A Delsarte–Yudin test of the harmonic frame {0, 1, 3, 9} modulo 13 as a ground state of 1/(r² + 2) on ℂP³

N = 13 pure states of a system with 4 levels act as classical particles. Unit vectors x and y have the distance r = √(1 − |⟨x,y⟩|²). The energy E sums 1/(r² + 2) over all 78 pairs, and E₀ is its minimum. The candidate is the states with amplitudes ω^(ja)/√4, where ω = exp(2πi/13), a runs over 0, 1, 3, 9, and j = 0, …, 12.

Bounds are rounded outwards (lower ones down, upper ones up).

Among the a, the differences 1, 2, …, 6 modulo 13 occur 1, 1, 1, 1, 1, 1 times. So |Σ ω^(ja)|² = 3, 3, 3, 3, 3, 3 for j = 1, …, 6, and dividing by 16 gives the squared overlaps.

With t = |⟨x,y⟩|², a pair has f(t) = 1/(3 − t). The zonal polynomials of ℂP³ are P₁ = (4t − 1)/3, P₂ = (15t² − 10t + 1)/6, P₃ = (56t³ − 63t² + 18t − 1)/10, … Decimals are calculated from unrounded values, and then rounded.
t | partners n | f | P₁ | P₂ | P₃
3/16 | 12 | 16/45 | −1/12 | −89/1536 | 271/5120
So E/N = ½ Σ n f = 32/15. The candidate's structure factors S_k = 1 + Σ n P_k are S₁ = 0, S₂ = 39/128, S₃ = 2093/1280, so it's a 1-design. Any configuration's S_k are sums of squares, and for h = Σ c_k P_k,
2E/N = 13c₀ − h(1) + Σ n (f − h) + Σ_(k≥1) c_k S_k.
A bound needs h ≤ f and c₁, c₂, … ≥ 0.

Equality needs h to touch f at the candidate's value of t, tangentially. That takes degree 1, which the design's strength covers. At t = 3/16, f = 16/45 and f′ = 256/2025, so the tangent is h = 736/2025 + (64/675) P₁. The slack f − h = (256/2025)(t − 3/16)²/(3 − t) is nonnegative on [0, 1).

Hence E₀/N ≥ (13c₀ − h(1))/2 = (13 × 736/2025 − 928/2025)/2. Both slack sums vanish exactly on the candidate, so it is a ground state, and 2.1333333 ≤ E₀/N ≤ 2.1333334. Newton's products have no negative coefficient on P₁, P₂, …, so the proof works for every f with nonnegative derivatives: the candidate is universally optimal in Cohn and Kumar's sense.